⁴⁶Ti in the f7/2–p3/2 shell model with a surface delta force, spin 0

⁴⁶Ti is modelled as two protons and four neutrons outside an inert ⁴⁰Ca core, in the finite basis of the orbits 0f7/2 and 1p3/2 at ε = 0 and 2.1 MeV. They interact only through the surface delta force −4πA δ(Ω₁₂), with all radial integrals set to 1 and A = 0.7 MeV for pairs of isospin 0 and 0.5 MeV for isospin 1. Bound E, the lowest of the 83 levels with spin I = 0.

Bounds are rounded outwards (lower ones down, upper ones up). Gaps come from the printed numbers.

Diagonal elements of the interaction V, in MeV:
f7/2–f7/2, J = 0…7: −2.00, −1.47, −0.48, −0.69, −0.23, −0.66, −0.12, −1.14
f7/2–p3/2, J = 2…5: −0.96, −1.07, −0.09, −1.87 (T = 0) and −1.03, 0, −0.32, 0 (T = 1)
p3/2–p3/2, J = 0…3: −1.00, −0.84, −0.20, −0.84
Between J = 0 pairs in f7/2, p3/2, V ≈ [−2.00, −1.41; −1.41, −1.00].

Average over all determinants of protons (f7/2)², neutrons (f7/2)⁴. Pair counts times means of the unrounded V, isospin 0 then 1, are 4.5·(−0.933) + 10.5·(−0.286) for f7/2–f7/2. With Σε = 0, this centroid, taken without regard to spin, is −7.20.

H is the sum over 15 pairs of V + (ε₁ + ε₂)/5, whose lowest eigenvalues, with their (J, T), are at least −2.768 (0, 1), −2.218 (5, 0), −2.159 (3, 0) and −2.052 (1, 0). So E ≥ 15·(−2.768) ≥ −41.52. By Yang's bound one pair state holds at most 6·20/(2·24) = 5/2 pairs, so filling the multiplets gives E ≥ (15/2)·(−2.768) + (15/2)·(−2.218) ≥ −37.40.

Minimizing ⟨H⟩ over two-body density matrices that obey necessary conditions gives a lower bound. Coupled to good angular momentum, the matrix has 30 entries, with ⟨I²⟩ = 0 and ⟨T²⟩ ≥ 2. D, Q and G require ⟨O†O⟩ ≥ 0 for O = aa, a†a† and a†a, and T1 and T2 require ⟨O†O + OO†⟩ ≥ 0 for a†a†a† and a†a†a, in blocks labelled by the rank and isospin of O. Where a row's optimum clearly violates a block not yet imposed, one is named. The last row gives up isospin averaging, to fix exactly Z = 2 valence protons.
conditions | blocks, largest size | E ≥ | gap | violated eigenvalue | time
D | 12, 3 | −30.67 | 169% | G(1, 0): −0.81 | 30 ms
DQ | 24, 3 | −30.67 | 169% | G(1, 0): −0.81 | 40 ms
DG | 28, 4 | −20.14 | 48% | T2(5/2, 1/2): −0.12 | 70 ms
DQG | 40, 4 | −20.14 | 48% | T2(5/2, 1/2): −0.12 | 0.1 s
+T1 | 58, 12 | −20.14 | 48% | T2(5/2, 1/2): −0.12 | 0.2 s
+T2 | 79, 34 | −17.15 | 14% | – | 0.4 s
+sharp Z | 86, 68 | −16.58 | 7.6% | – | 2 s
From above, diagonalization (2,944 states, 0.2 s) gives −15.92. So −16.58 ≤ E ≤ −15.92 MeV, with the lower bound from the +sharp Z row, whose own certificate isn't printed. Gaps to that upper bound are shares of 8.72 MeV, the trial state's gain below the centroid.

In the trial state, the DQG certificate's squares make up its gap of 4.22 MeV (G 69%, D 31%). Of its 16 G blocks, these matter most. Listed, from unrounded values, are the lowest eigenvalue at the DQ optimum, the MeV lost if the block is dropped, its squares' value in the trial state, and the main transitions in its leading square (where that is well determined).
block | eigenvalue | loss | value | transitions
(3, 0) | −0.81 | 1.4 | 0.51 | 81% f7/2→f7/2, 9% p3/2→p3/2, 7% p3/2→f7/2
(5, 0) | −0.59 | 1.2 | 0.56 | 52% p3/2→f7/2, 26% f7/2→p3/2, 22% f7/2→f7/2
(3, 1) | −0.14 | 0.33 | 1.71 | 48% p3/2→p3/2, 22% f7/2→f7/2, 21% p3/2→f7/2
(1, 0) | −0.81 | 0.16 | <0.001 | –
(2, 1) | −0.04 | 0.020 | 0.15 | 83% p3/2→f7/2, 11% f7/2→f7/2, 5% p3/2→p3/2

The orbits' occupations (uncertified), and the number of pairs in the fullest J = 0 isotriplet:
optimum | f7/2 | p3/2 | pairs
DQ | 4.38 | 1.62 | 9.52
DQG | 4.65 | 1.35 | 2.11
+T1 | 4.65 | 1.35 | 2.11
+T2 | 4.74 | 1.26 | 1.68
diagonalization | 4.88 | 1.12 | 1.70

With ⟨H⟩ ≤ −15.92 added, the last rung proves that the lowest state has, on average, 4.14 to 5.53 nucleons in f7/2 and 0.47 to 1.86 in p3/2. So f7/2 holds at least 0.47 fewer than the 6 of simple filling.